Frustrated array of π junctions at offset charge 1/2 on the kagome lattice: moment bootstrap

On the infinite kagome lattice (corner-sharing triangles), each site has a phase θ and an integer charge n = −i∂/∂θ. A site has 4 neighbours. With ν = n − 1/2 and θ_ij = θ_i − θ_j,
H = ½ Σ ν_i² + (1/3) Σ_⟨ij⟩ cos θ_ij.
Bound the ground-state energy per site, e.

Bounds and proved ranges are rounded outwards (lower ends down, upper ends up). Gaps come from the rounded bounds.

A first lower bound is an uncertainty relation. Let C + iS = −(1/3) Σ_j exp i(θ − θ_j) around a site, so that C² + S² ≤ 16/9. For A = ν − i(1/2)S, A†A ≥ 0 reads ν² ≥ ½C − ¼S². A site's energy is at least ½ν² − ½C ≥ (1/8)C² − ¼C − 2/9, so e ≥ −25/72. Using instead ν² ≥ 1/4 and C ≤ 4/3 gives −13/24.

Trial states give the upper bounds 0.012 from a mean-field product with ⟨n⟩ = 0.50 and |⟨exp iθ⟩| = 0.65; 0.003 from a product of clusters of 3 sites.

The bootstrap works with the moments of a large periodic lattice's ground state, which stays a ground state when averaged over the space group, complex conjugation, the global phase and (θ, ν) → (−θ, −ν). Let 1 be a neighbour of site 0, with a prime for another such neighbour, and average over the choices. Products are Weyl-ordered. Then
e = ½⟨ν²⟩ + (2/3)⟨cos(θ₀ − θ₁)⟩.
Minimizing this under constraints that the ground state obeys gives a lower bound. For any operators O, the matrix ⟨O†O′⟩ is positive (positivity), and ⟨[H, O]⟩ = 0 (stationarity). As no O can lower the energy, the matrix G(O, O′) = ½⟨O†[H, O′] + O′†[H, O]⟩ is positive too (stability). For example,
⟨[H, ν₀ exp i(θ₀ − θ₁)]⟩ = 1/6 + ½⟨cos(θ₁ − θ₁′)⟩ − ⟨ν₀ν₁ cos(θ₀ − θ₁)⟩ + ⟨ν₀² cos(θ₀ − θ₁)⟩ − (1/6)⟨cos(2θ₀ − 2θ₁)⟩ − ½⟨cos(2θ₀ − θ₁ − θ₁′)⟩ = 0
G(ν, ν) = −(2/3)⟨cos(θ₀ − θ₁)⟩
G(exp(iθ), exp(iθ)) = 1/2
G(ν exp(iθ), ν exp(iθ)) = 1/8 + (3/2)⟨ν²⟩ − (2/3)⟨cos(θ₀ − θ₁)⟩
G(exp(iθ), ν exp(iθ)) = 1/4 + ⟨ν²⟩

The first rung is positivity for the operators 1, ν₀, and ν_j and exp ±iθ_0j for the 4 neighbours j of site 0. Later rungs add stationarity and stability, which grow with the moments in use, and these groups of operators (not counting any that the first rung has):
phases (27 operators): exp iθ within three steps
far (28 operators): ν and exp iθ_ij on bonds with an end within one step
two-step (28 operators): exp iθ_ik for two-step paths ijk that contain site 0
doubles (44 operators): exp 2iθ_ij on bonds at site 0, and exp ±i(θ_ji + θ_jk) for paths ijk that contain site 0
kicks (26 operators): exp iθ_i times 1, ν_i, ν_j or exp iθ_ij on the same bonds
currents (16 operators): ν_i exp ±iθ_ij there
integers: ⟨O†N(N − 1)O′⟩ is positive for phase factors O, as N = n₀ or n₀ + n_j is a whole number
Each dual certificate is checked in interval arithmetic. Its residual is controlled by a priori bounds from ⟨ν²⟩ ≤ 1.6, which holds because e is at most the energy of n = 0.

Each row keeps the earlier constraints. Where there was a choice, the first column shows the gap that each candidate would leave, and the best was taken. Gaps to 0.003 are relative to the best trial state's gain over the state n = 0, which is 1/8 − 0.003 = 0.122.
gap if added | added | moments | largest matrix | e ≥ | gap | seconds (other candidates excluded)
– | first rung | 11 | 14 | −0.149 | 125% | 0.02
phases 125%, far 120%, two-step 108%, doubles 97%, kicks 92%, currents 92%, integers 106%, stationarity 125%, stability 125% | kicks | 33 | 26 | −0.109 | 92% | 0.03
phases 91%, far 90%, two-step 90%, doubles 88%, currents 92%, integers 70%, stationarity 91%, stability 92% | integers | 66 | 26 | −0.082 | 70% | 0.05
phases 66%, far 65%, two-step 66%, doubles 64%, currents 66%, stationarity 66%, stability 70% | doubles | 161 | 58 | −0.075 | 64% | 0.1
phases 63%, far 62%, two-step 61%, currents 53%, stationarity 62%, stability 59% | currents | 164 | 74 | −0.062 | 53% | 0.2
phases 52%, far 48%, two-step 48%, stationarity 52%, stability 52% | two-step | 370 | 102 | −0.055 | 48% | 0.4
phases 48%, far 46%, stationarity 44%, stability 44% | stability | 466 | 102 | −0.051 | 44% | 1
phases 44%, far 43%, stationarity 43% | far | 697 | 126 | −0.049 | 43% | 2
phases 43%, stationarity 42% | stationarity | 697 | 126 | −0.048 | 42% | 1
– | phases | 834 | 126 | −0.048 | 42% | 3
The last rung has 79 stationarity equations. Its gap is 75% without integers, 51% without currents, 46% without doubles, 43% without stability, 43% without far, 43% without two-step, 43% without stationarity and still 42% without kicks or without phases.

Some optimal moments of the first and last rungs follow. They are uncertified, and quantities at an optimum use their unrounded values. Extremizing a moment on the last rung, with the energy held below the best trial state's, proves a range for it. A dash marks a first-rung moment that isn't in e.
moment | first rung | last rung | proved range
⟨ν²⟩ | 0.12 | 0.28 | 0.26 to 0.42
⟨cos(θ₀ − θ₁)⟩ | −0.31 | −0.28 | −0.31 to −0.19
⟨ν₀ν₁⟩ | – | −0.06 | −0.15 to 0.16
⟨cos(2θ₀ − 2θ₁)⟩ | – | −0.06 | −0.10 to 0.15
At the last optimum, G(exp(iθ), ν exp(iθ))² ≤ G(exp(iθ), exp(iθ)) G(ν exp(iθ), ν exp(iθ)) reads 0.532² ≤ 0.500 × 0.737. In all, −0.048 ≤ e ≤ 0.003.

With kicks, integers, doubles, currents and two-step added, at other Josephson couplings:
factor | e ≥ | trial state's e | ⟨ν²⟩
1/4 | 0.084 | 0.101 | 0.249 to 0.304
1/2 | 0.041 | 0.072 | 0.24 to 0.37
2 | −0.263 | −0.172 | 0.24 to 0.70
4 | −0.72 | −0.60 | 0.26 to 1.03